A ground-state bootstrap for a spin-½ chain with XIZ and XXX terms

Each site n ∈ ℤ has a spin ½, with Pauli matrices Xₙ, Yₙ, Zₙ, and

H = Σₙ [−XₙZₙ₊₂ − 1.5 XₙXₙ₊₁Xₙ₊₂].

Without a trial state, bound ⟨XₙZₙ₊₂⟩ and the energy per site, e, in every translation-invariant ground state.

Bounds are rounded outwards (lower ones down, upper ones up). Widths and percentages come from the printed bounds.

A ground state is stationary and no local operator A can lower its energy, so ⟨[H, A]⟩ = 0 and ⟨A†[H, A]⟩ ≥ 0. Here

[H, Xₙ] = 2i(−Xₙ₋₂Yₙ),
[H, Yₙ] = 2i(Xₙ₋₂Xₙ − ZₙZₙ₊₂ − 1.5Xₙ₋₂Xₙ₋₁Zₙ − 1.5Xₙ₋₁ZₙXₙ₊₁ − 1.5ZₙXₙ₊₁Xₙ₊₂),
[H, Zₙ] = 2i(YₙZₙ₊₂ + 1.5Xₙ₋₂Xₙ₋₁Yₙ + 1.5Xₙ₋₁YₙXₙ₊₁ + 1.5YₙXₙ₊₁Xₙ₊₂).

A semidefinite program over locally translation-invariant density matrices on four spins gives only ⟨XₙZₙ₊₂⟩ ≥ −1. Each line adds one equation, or the real part of one inequality, rescaled and with its strings translated to the origin. It was picked for its gain and brevity, from up to 12 violated ones tried at that step. Its value at the previous optimum and the program's new bound follow. Any last steps that gained almost nothing are left out.
- A = X₁X₂: ⟨X₁Z₃⟩ ≥ 0 (was −1.00), and now ⟨XₙZₙ₊₂⟩ ≥ −0.001.

Starting afresh from ⟨XₙZₙ₊₂⟩ ≤ 1:
- A = X₁Y₂: ⟨3Z₁X₂ + 3X₁Z₃ − 2X₁X₂X₃ + 2X₁Z₂Z₄ + 2X₁Y₃Y₄ + 3X₁Z₂X₃X₄⟩ = 0 (was 3.00), and now ⟨XₙZₙ₊₂⟩ ≤ 0.881.
- A = Y₁Z₂: ⟨2Z₁Z₂Z₃ − 2Y₁Y₂Z₄ − 2X₁X₃Z₄ + 3X₁X₂Z₃Z₄ − 3Y₁Y₂X₃X₄⟩ = 0 (was 1.66), and now ⟨XₙZₙ₊₂⟩ ≤ 0.857.

Starting afresh from e ≤ 1.643:
- A = 3Y₁ − iX₁X₂: ⟨40X₁Z₃ − 12X₁X₄ + 81X₁X₂X₃⟩ ≥ 0 (was −93.77), and now e ≤ 0.295.
- A = 2X₁ − iY₁X₂: ⟨14X₁Z₃ + 8X₁X₄ + 9X₁X₂X₃⟩ ≥ 0 (was −11.86), and now e ≤ 0.022.
- A = X₁: ⟨X₁Z₃⟩ ≥ 0 (was −0.67), and now e ≤ 0.001.

The state may be averaged over complex conjugation and over the Pauli strings that commute with H, which settles many equations. With the remaining ones that fit the window (for single strings A within it), and the inequalities of all A on k adjacent spins, the bounds are as follows. Widths are those of e, relative to the estimate |e| ≈ 1.61169 from the trial state below.

spins | k | equations | ⟨XₙZₙ₊₂⟩ | e | width / |e| | time
3 | 1 | 0 | −0.001 to 1 | −1.803 to 0.001 | 112% | 0.07 s
4 | 2 | 2 | −0.001 to 0.857 | −1.641 to 0.001 | 102% | 0.1 s
5 | 3 | 8 | 0.215 to 0.603 | −1.615 to −0.730 | 55% | 0.4 s
6 | 4 | 22 | 0.221 to 0.499 | −1.61312 to −0.987 | 39% | 6 s

A matrix-product state of bond dimension 16 has ⟨XₙZₙ₊₂⟩ = 0.2232 and proves e ≤ −1.61169. On six spins:

conditions | ⟨XₙZₙ₊₂⟩
equations only | −0.560 to 0.560
equations, k = 1 | −0.001 to 0.560
equations, k = 2 | −0.001 to 0.560
equations, k = 3 | 0.215 to 0.551
equations, k = 4 | 0.221 to 0.499
e ≤ −1.61169 only | 0.201 to 0.257
equations, k = 4, e ≤ −1.61169 | 0.2221 to 0.2311

The interval from commutators, of width 0.278, is 5.0 times wider than the one from the trial energy, of width 0.056. On six spins positivity alone gives e ≥ −1.61330, and commutators raise that to −1.61312, closing about 11% of its gap to −1.61169. Without a trial state, the best bounds are 0.221 ≤ ⟨XₙZₙ₊₂⟩ ≤ 0.499 and −1.61312 ≤ e ≤ −0.987. They come from the first table's row for six spins. The programs' certificates are not printed.